The scattering length of the potential r²/(1 + r)⁶ in the s wave, bounded by its Born series

In the continuum in three dimensions, H = −∇² + g v(r) (ħ = 1, mass ½), with v(r) = r²/(1 + r)⁶. At zero energy and ℓ = 0 the radial function R approaches 1 − a/r. How tightly do N Born terms confine a at g = −28 and g = 400, and what changes with v multiplied by 1/(1 + r)²?

Bounds are rounded outwards (lower ones down, upper ones up), as is the limit on the eigenvalues x, but coefficients in formulas go to the nearest. Percentages, except shares of μ, come from the printed numbers.

Expand r R = Σ(−g)ⁿfₙ from the free solution f₀ = y − 1, where y = 1 + r. Later orders are bounded and solve −fₙ₊₁″ = v fₙ with fₙ₊₁(0) = 0. Then a = m₀g − m₁g² + m₂g³ − …, with mₙ = fₙ₊₁(∞).

v f₀ = 1/y³ − 3/y⁴ + 3/y⁵ − 1/y⁶
f₁ = 1/5 − 1/(2y) + 1/(2y²) − 1/(4y³) + 1/(20y⁴)
m₀ = 1/5 = 0.2
v f₁ = 1/(5y⁴) − 9/(10y⁵) + 17/(10y⁶) − 7/(4y⁷) + 21/(20y⁸) − 7/(20y⁹) + 1/(20y¹⁰)
f₂ = 1/225 − 1/(30y²) + 3/(40y³) − 17/(200y⁴) + 7/(120y⁵) − 1/(40y⁶) + 1/(160y⁷) − 1/(1440y⁸)
m₁ = 1/225 ≈ 0.004444444
v f₂ = 1/(225y⁴) − 2/(225y⁵) − 13/(450y⁶) + 17/(120y⁷) − 161/(600y⁸) + 91/(300y⁹) − 17/(75y¹⁰) + 11/(96y¹¹) − 11/(288y¹²) + 11/(1440y¹³) − 1/(1440y¹⁴)
f₃ = 2/14625 − 1/(1350y²) + 1/(1350y³) + 13/(9000y⁴) − 17/(3600y⁵) + 23/(3600y⁶) − 13/(2400y⁷) + 17/(5400y⁸) − 11/(8640y⁹) + 1/(2880y¹⁰) − 1/(17280y¹¹) + 1/(224640y¹²)
m₂ = 2/14625 ≈ 0.0001367521
v f₃ = 2/(14625y⁴) − 4/(14625y⁵) − 53/(87750y⁶) + 1/(450y⁷) − 7/(9000y⁸) − 371/(54000y⁹) + 311/(18000y¹⁰) − 11/(480y¹¹) + 11/(540y¹²) − 187/(14400y¹³) + 29/(4800y¹⁴) − 7/(3456y¹⁵) + 7/(14976y¹⁶) − 1/(14976y¹⁷) + 1/(224640y¹⁸)
f₄ = 49/11188125 − 1/(43875y²) + 1/(43875y³) + 53/(1755000y⁴) − 1/(13500y⁵) + 1/(54000y⁶) + 53/(432000y⁷) − 311/(1296000y⁸) + 11/(43200y⁹) − 1/(5400y¹⁰) + 17/(172800y¹¹) − 29/(748800y¹²) + 1/(89856y¹³) − 1/(449280y¹⁴) + 1/(3594240y¹⁵) − 1/(61102080y¹⁶)
m₃ = 49/11188125 ≈ 4.379644×10⁻⁶
m₄ = 166/1174753125, m₅ = 1046/229076859375, m₆ ≈ 1.475989×10⁻¹⁰

These are moments of a positive measure μ on the eigenvalues x of the Birman–Schwinger kernel K = √v (−∇²)⁻¹ √v, and a = ∫ g dμ/(1 + gx). Here Tr K = 1/20 = 0.05 and Tr K² = 1/900 ≈ 0.0011111, which exceeds each x², so 0 < x < 1/29. For g > −29, Jensen's inequality for dμ shows that (g/5)/(1 + g/45) is below a for repulsion and above it for attraction. For x dμ it gives a ≤ g/5 − (g²/225)/(1 + 2g/65). For (1 − 29x)dμ, whose mean is (m₁ − 29m₂)/(m₀ − 29m₁) = 7/1040, it gives a ≥ (3328g/37665)/(1 + 7g/1040) + (841g/7533)/(1 + g/29). With m₀m₂ − m₁² = 1/131625, m₀m₃ − m₁m₂ = 1/3729375 and m₁m₃ − m₂² = 1/1309010625, the two-point Gauss rule sharpens the first formula to (g/5 + 2g²/765)/(1 + 3g/85 + g²/9945). Decimals are shown rounded, while these formulas, the Born sums and the bounds use unrounded ones. The tables use such rules for N moments, fixing nodes at the ends of the range as needed (Radau, Lobatto), and gaps are relative to a as found by direct integration.

At g = −28 the sector has no bound state, since 28 < 29:
N | Born sum | lower | upper | gap
1 | −5.600 | −163 | −5.6 | 389%
2 | −9.084 | −106.7 | −14.8 | 227%
3 | −12.09 | −93.8 | −30.7 | 156%
4 | −14.78 | −82.3 | −39.1 | 107%
5 | −17.21 | −58.3 | −40.334 | 44%
6 | −19.41 | −42.3 | −40.4085 | 4.7%
7 | −21.40 | −40.497 | −40.41175 | 0.21%
Direct integration (uncertified) gives −40.41186, so the four-term sum misses by 63% and the Gauss rule by 3.2%.

At g = 400 the series diverges, its radius being below m₀/m₁ ≈ 45.00:
N | Born sum | lower | upper | gap
1 | 80.00 | 5.4 | 80.0 | 404%
2 | −631.1 | 8.0 | 32.0 | 130%
3 | 8121 | 12.5 | 26.6 | 76%
4 | −104000 | 15.9 | 24.2 | 45%
5 | 1343000 | 16.3 | 19.40 | 17%
6 | −1.736×10⁷ | 18.22 | 19.28 | 5.7%
7 | 2.245×10⁸ | 18.25 | 18.540 | 1.6%
Direct integration (uncertified) gives 18.479, so the upper bound has 69% of the slack at N = 4.

With v multiplied by 1/(1 + r)²:
v f₀ = 1/y⁵ − 3/y⁶ + 3/y⁷ − 1/y⁸
f₁ = 1/105 − 1/(12y³) + 3/(20y⁴) − 1/(10y⁵) + 1/(42y⁶)
m₀ = 1/105 ≈ 0.009523810
v f₁ = 1/(105y⁶) − 2/(105y⁷) + 1/(105y⁸) − 1/(12y⁹) + 19/(60y¹⁰) − 29/(60y¹¹) + 157/(420y¹²) − 31/(210y¹³) + 1/(42y¹⁴)
f₂ = 127/3153150 − 1/(2100y⁴) + 1/(1575y⁵) − 1/(4410y⁶) + 1/(672y⁷) − 19/(4320y⁸) + 29/(5400y⁹) − 157/(46200y¹⁰) + 31/(27720y¹¹) − 1/(6552y¹²)
m₁ = 127/3153150 ≈ 0.00004027718
m₂ ≈ 1.967051×10⁻⁷, m₃ ≈ 9.779376×10⁻¹⁰
Now Tr K = 1/140 ≈ 0.0071429 and Tr K² = 491/18918900 ≈ 0.000025953, so 0 < x < 1/196. For g > −196, 0.00205547g/(1 + 0.00105739g) + 0.00746834g/(1 + g/196) ≤ a ≤ g/105 − (127g²/3153150)/(1 + 0.00488378g). At g = −28 that is −0.303275 ≤ a ≤ −0.303246, around the integrated −0.30326069, a gap of 0.0096% instead of 156%. The Gauss rule (g/105 + 0.0000124735g²)/(1 + 0.00553883g + 2.77024×10⁻⁶ g²) gives a ≤ −0.30326058. Numerically, the largest x is 1/200.4 instead of 1/30.93, and its share of μ 83% instead of 65%.